Weighted Anderson clusters for the spin-3/2 Heisenberg chain with biquadratic exchange

Each site n ∈ ℤ has a spin Sₙ of length 3/2 (ħ = 1), and

H = Σₙ [Sₙ·Sₙ₊₁ + 0.5 (Sₙ·Sₙ₊₁)²].

Bound the ground-state energy per site, e, by sharing each coupling among its copies in a finite cluster, equally and then optimally.

Gaps come from the printed, rounded bounds.

If the translates of K add up to H, then e is at least K's lowest level. All bounds are verified and rounded outwards. On S₁S₂, equal shares give

K = S₁·S₂ + (1/2) (S₁·S₂)².

The sectors of K begin at 3.28125 for total spin 0 (1 multiplet), 1.03125 for 1 (1), −0.46875 for 2 (1) and 4.78125 for 3 (1). So e ≥ −0.46875.

On S₁…S₄, equal shares give

K = (1/3) (S₁·S₂ + S₂·S₃ + S₃·S₄) + (1/6) [(S₁·S₂)² + (S₂·S₃)² + (S₃·S₄)²].

For total spin 0, with S₁ + S₂ of length 0, 1, 2 or 3, the matrix is [[95/32, 5√3/16, √5/4, 0], [5√3/16, 279/160, 0, √21/20], [√5/4, 0, 3/32, −√35/16], [0, √21/20, −√35/16, 611/160]]. The lowest sectors of K begin at −0.049 for total spin 0 (4 multiplets), −0.046 for 1 (9), −0.005 for 2 (11) and 0.086 for 3 (10). So e ≥ −0.049.

The lowest multiplet has ⟨S₁·S₂⟩ = −0.84, ⟨S₂·S₃⟩ = −1.20 and ⟨S₃·S₄⟩ = −0.84; ⟨(S₁·S₂)²⟩ = 1.10, ⟨(S₂·S₃)²⟩ = 3.26 and ⟨(S₃·S₄)²⟩ = 1.10. To first order, moving part of a positive coupling to a copy with a higher mean raises the level, though the joint optimum need not follow this for every copy. Optimizing and rounding gives

K = 0.28 S₁·S₂ + 0.44 S₂·S₃ + 0.28 S₃·S₄ + 0.14 (S₁·S₂)² + 0.22 (S₂·S₃)² + 0.14 (S₃·S₄)².

The lowest sectors of K begin at 0.004 for total spin 0, −0.0013 for 1, 0.055 for 2 and 0.122 for 3. So e ≥ −0.002. This cluster's 0.001 in the table below uses the shares before rounding.

Matrix-product states of bond dimension χ give e ≤ 0.290 (χ = 2), 0.199 (χ = 4), 0.157 (χ = 8), 0.137 (χ = 16), 0.133 (χ = 32) and 0.132 (χ = 48). The table has each cluster's lower bound with equal shares, that level's total spin, and the bound with optimized shares. A gap is the distance to 0.132 as a fraction of that bound's depth below the infinite-temperature energy of 2.34375.

cluster | states | equal shares | total spin | gap | optimized | gap | time
S₁S₂ | 16 | −0.46875 | 2 | 27% | −0.46875 | 27% | 0.01 s
S₁S₂S₃ | 64 | −0.09375 | ½ | 10% | −0.09375 | 10% | 0.01 s
S₁…S₄ | 256 | −0.049 | 0 | 8.2% | 0.001 | 5.9% | 0.07 s
S₁…S₅ | 1024 | 0.041 | 3/2 | 4.1% | 0.069 | 2.8% | 0.3 s
S₁…S₆ | 4096 | 0.029 | 2 | 4.7% | 0.078 | 2.4% | 0.7 s
S₁…S₇ | 16384 | 0.062 | 3/2 | 3.2% | 0.098 | 1.5% | 2 s

So 0.098 ≤ e ≤ 0.132. The lower bound comes from the row S₁…S₇, by a separate certificate that is not printed. Optimized, S₁…S₅ already beats the 0.062 of seven spins with equal shares. On S₁…S₆ optimizing gains 0.049. With the rest kept equal, reweighting Sₙ·Sₙ₊₁ alone recovers 61% of the unrounded gain; (Sₙ·Sₙ₊₁)² alone, 84% (separate gains need not add up).

On S₁…S₇, the rounded shares below, listed from left to right, prove e ≥ 0.096. This cluster's 0.098 in the table above uses the shares before rounding. At the optimum, some state of the lowest level gives all copies of a term one mean. The means are uncertified.

term | copies' means at equal shares | new shares | common mean at the optimum | trial state
Sₙ·Sₙ₊₁ | −0.96, −1.29, −1.26, −1.26, −1.29, −0.96 | 0.06, 0.17, 0.27, 0.27, 0.17, 0.06 | −1.202 | −1.237
(Sₙ·Sₙ₊₁)² | 1.54, 3.08, 2.78, 2.78, 3.08, 1.54 | 0.03, 0.09, 0.13, 0.13, 0.09, 0.03 | 2.600 | 2.739

Periodic rings have the uncertified energies per site 0.1562 for 6 sites (above [0.098, 0.132]), 0.1521 for 7 (above) and 0.1042 for 8 (inside).

With coupling J on (Sₙ·Sₙ₊₁)², the cluster S₁…S₄ has these rounded best shares. The upper bounds use χ ≤ 16.

J | equal-share bound | shares of Sₙ·Sₙ₊₁ | (Sₙ·Sₙ₊₁)² | e ≥ | e ≤
0.25 | −0.769 | 0.23, 0.54, 0.23 | 0.06, 0.13, 0.06 | −0.745 | −0.705
0.75 | 0.386 | 0.25, 0.5, 0.25 | 0.1875, 0.375, 0.1875 | 0.487 | 0.785
1 | 0.801 | 0.25, 0.5, 0.25 | 0.25, 0.5, 0.25 | 0.9375 | 1.384
1.5 | 1.612 | 0.25, 0.5, 0.25 | 0.375, 0.75, 0.375 | 1.809 | 2.511